A two-dimensional donor with Rashba and Dresselhaus couplings, in a Zeeman field

In effective atomic units, H = ½p² + 2.5σ_xp_y − ½σ_yp_x − 2σ_z − 1/r, with Pauli matrices σ. The Rashba and Dresselhaus constants are 1.5 and 1, with x along [110]. Enclose E, the lowest level with J_z = L_z + σ_z/2 ≡ 1/2 mod 2, in the 2D continuum.

Bounds, including intermediate ones, are rounded outwards (lower ones down, upper ones up), and each ε up to which W ≥ 0 is proved is rounded down. Gaps and percentages come from the printed numbers.

Without the attraction, H₀ has the lowest band ½p² − √((2.5p_y)² + (½p_x)² + 2²). At its minimum the spin makes an angle with the field whose cosine is 0.32, and the energy is E₀ = −2.5²/2 − 2²/12.5 = −3.445.

Absorbing the coupling into a matrix gauge field costs at most (0.25 + 6.25)/2, so the diamagnetic inequality gives E ≥ −2 − 3.25 − 2 = −7.25. Giving 0.22p² to the attraction puts its lowest level in this sector, n = 1/2, at −2/0.44. Then the band of H₀ − 0.22p² starts at −2.5²/1.12 − 0.56·2²/12.5 ≥ −5.760. Together, E ≥ −10.306. From above, the trial function e^(−λr) with n, m, spin = 1/2, 0, ↑ has ⟨H⟩ = 0.5λ² − 2λ − 2, and λ = 2 gives E ≤ −4.

To prove E ≥ ε, show that H − ε has no negative eigenvalue. For a share t of the kinetic energy, write H − ε = [t(p² + λ²)/2 − 1/r] + W. The bracket is diagonal in the Sturmians, which are Coulomb functions with the common exponent λ and ⟨1/r⟩ = 1. Its entries are tλn − 1, with n = radial nodes + |m| + ½, so only the first few are negative. If W ≥ 0, then W ≥ WP(PWP)⁻¹PW for any projector P (Aronszajn), and with P on a few Sturmians that leaves a finite matrix. For one function φ, with w = ⟨s, Wφ⟩ on each Sturmian s, the determinant changes sign, so that one negative eigenvalue is lifted, if ⟨φ, Wφ⟩ + Σw²/(tλn − 1) < 0. Sturmians left out of a table have w = 0.

Take t = 0.32, λ = 4 and ε = −7.4. Then the band of H₀ − 0.16p² starts at −2.5²/1.36 − 0.68·2²/12.5 ≥ −4.81319. That is at least ε + tλ²/2 = −4.84, so W ≥ 0. For the single Sturmian φ with n, m, spin = 1/2, 0, ↑,
  Wφ = [1.36/r − 0.6 + 2.5σ_xp_y − ½σ_yp_x − 2σ_z]φ.
The table has each operator's element between s and φ at λ = 1. By scaling, w is their sum with the weights −0.6/4 = −0.15, 2.5, −0.5 and −2/4 = −0.5, plus 1.36 for s = φ.
s (n, m, spin) | overlap | σ_xp_y | σ_yp_x | σ_z | w | tλn − 1 | w²/(tλn − 1)
1/2, 0, ↑ | 1/2 | 0 | 0 | 1/2 | 1.035 | −0.36 | −2.976
3/2, 0, ↑ | −1/2 | 0 | 0 | −1/2 | 0.3250 | 0.92 | 0.1148
3/2, 1, ↓ | 0 | √2/4 | −√2/4 | 0 | 1.061 | 0.92 | 1.224
3/2, −1, ↓ | 0 | −√2/4 | −√2/4 | 0 | −0.7071 | 0.92 | 0.5435
The last column and ⟨φ, Wφ⟩ = 1.035 add up to −0.059 < 0. That lifts the bracket's only negative entry, so E ≥ −7.4.

A mixture φ = Σ c·s does better, at t = 0.24, λ = 4 and ε = −6.43. Then the band of H₀ − 0.12p² starts at −2.5²/1.52 − 0.76·2²/12.5 ≥ −4.35505. That covers ε + tλ²/2 = −4.51. With ⟨X⟩ for ⟨s, Xφ⟩ at λ = 4,
  w = ⟨s, Wφ⟩ = 3.04·n·c − 1.57⟨1⟩ + 2.5⟨σ_xp_y⟩ − 0.5⟨σ_yp_x⟩ − 2⟨σ_z⟩.
s (n, m, spin) | c | ⟨1⟩ | ⟨σ_xp_y⟩ | ⟨σ_yp_x⟩ | ⟨σ_z⟩ | w | tλn − 1 | w²/(tλn − 1)
1/2, 0, ↑ | 10 | 1.375 | −1.061 | 0.3536 | 1.375 | 7.462 | −0.52 | −107.1
3/2, 0, ↑ | −1 | −1.625 | 0 | 0 | −1.625 | 1.241 | 0.44 | 3.500
3/2, 1, ↓ | −2 | −0.75000 | 3.5355 | −3.5355 | 0.75000 | 1.164 | 0.44 | 3.079
3/2, −1, ↓ | 1 | 0.37500 | −3.5355 | −3.5355 | −0.37500 | −2.350 | 0.44 | 12.55
5/2, 0, ↑ | 0 | 0.25000 | 1.0607 | −0.35355 | 0.25000 | 1.936 | 1.4 | 2.677
5/2, 1, ↓ | 0 | 0.4330 | −0.6124 | 0.6124 | −0.4330 | −1.651 | 1.4 | 1.947
5/2, −1, ↓ | 0 | −0.2165 | 0.6124 | 0.6124 | 0.2165 | 1.132 | 1.4 | 0.9153
5/2, 2, ↑ | 0 | 0 | −1.732 | −1.732 | 0 | −3.464 | 1.4 | 8.571
5/2, −2, ↑ | 0 | 0 | −0.8660 | 0.8660 | 0 | −2.598 | 1.4 | 4.821
Here Σ cw = 68.70 and the last column sums to −69.04. Their total is negative, so E ≥ −6.43.

Now P takes all Sturmians with n ≤ N. The upper bound is Rayleigh–Ritz's in the same shells, with its own λ, and both are checked in interval arithmetic.
N | functions | λ | t | lower | upper | gap/binding | seconds, given λ
1/2 | 1 | 4 | 0.32 | −7.4 | −4.0 | 1.3 | 0.009
3/2 | 4 | 3.5 | 0.28 | −6.29 | −5.52 | 0.30 | 0.009
5/2 | 9 | 3.5 | 0.26 | −6.086 | −5.87 | 0.085 | 0.009
9/2 | 25 | 3.5 | 0.255 | −5.9960 | −5.9858 | 0.0040 | 0.01
13/2 | 49 | 3.5 | 0.254 | −5.99193 | −5.99147 | 1.8e-4 | 0.02
19/2 | 100 | 3.5 | 0.254 | −5.9917532 | −5.9917497 | 1.4e-6 | 0.03
27/2 | 196 | 3.5 | 0.25 | −5.9917519523 | −5.9917519465 | 2.3e-9 | 0.04
The binding energy obeys 2.5467519465 ≤ E₀ − E ≤ 2.5467519523, and relative gaps use its lower end. The earlier lower bounds fall short of the best upper one by 49% (diamagnetic inequality), 169% (shared kinetic energy), 55% (one-function projection) and 17% (mixture).

Perturbation theory from −2 adds −2 at first order, and −3.25 (|m| = 1) at second order. Its total, −7.25, is below the best lower bound by 49% of the binding energy.

Keeping only the lowest angular momenta, at N = 13/2 and the same λ, with t searched afresh:
max abs(m) | its weight in ψ at N = 27/2 (uncertified) | lower | upper
0 | 0.7124 | −7.3 | −3.9
1 | 0.2068 | −6.27 | −5.60
2 | 0.0680 | −6.067 | −5.912
3 | 0.0095 | −6.003 | −5.976
4 | 0.0028 | −5.9950 | −5.9884

At N = 13/2 and λ = 3.5, a small t leaves more Sturmians with tλn < 1, and a large t makes W ≥ 0 fail sooner:
t | 1/(tλ) | W ≥ 0 is proved up to ε = | lower
0.03 | 9.52 | −3.716 | none found
0.06 | 4.76 | −3.993 | −5.9988
0.1 | 2.86 | −4.373 | −5.9938
0.254 | 1.12 | −5.984 | −5.99193
0.5 | 0.571 | −9.473 | −9.48

The best Ritz function's moments (uncertified), with the first trial's in brackets, are ⟨1/r⟩ ≈ 4.75 (4.00), ⟨r⟩ ≈ 0.410 (0.500), ⟨σ_xp_y⟩ ≈ −1.96 (0), ⟨σ_yp_x⟩ ≈ 0.150 (0) and ⟨σ_z⟩ ≈ 0.567 (1.00).

Other levels, bounded the same way:
sector | level | lower | upper | level − E ≥ | ≤
J_z ≡ −1/2 mod 2 | 1 | −5.0459 | −5.0458 | 0.9458 | 0.9460

The sector's lowest level of H + gσ_z is concave in g, and its slope is the mean ⟨σ_z⟩. So the chords between lower bounds at ±g and E ≤ −5.9917519465 enclose that mean.
g | lower at g | lower at −g | mean ≥ | ≤
0.6 | −5.6762529237 | −6.3537944332 | 0.525 | 0.604
0.06 | −5.9579875298 | −6.0259818425 | 0.5627 | 0.5705
0.006 | −5.9883544433 | −5.9951541159 | 0.56625 | 0.56703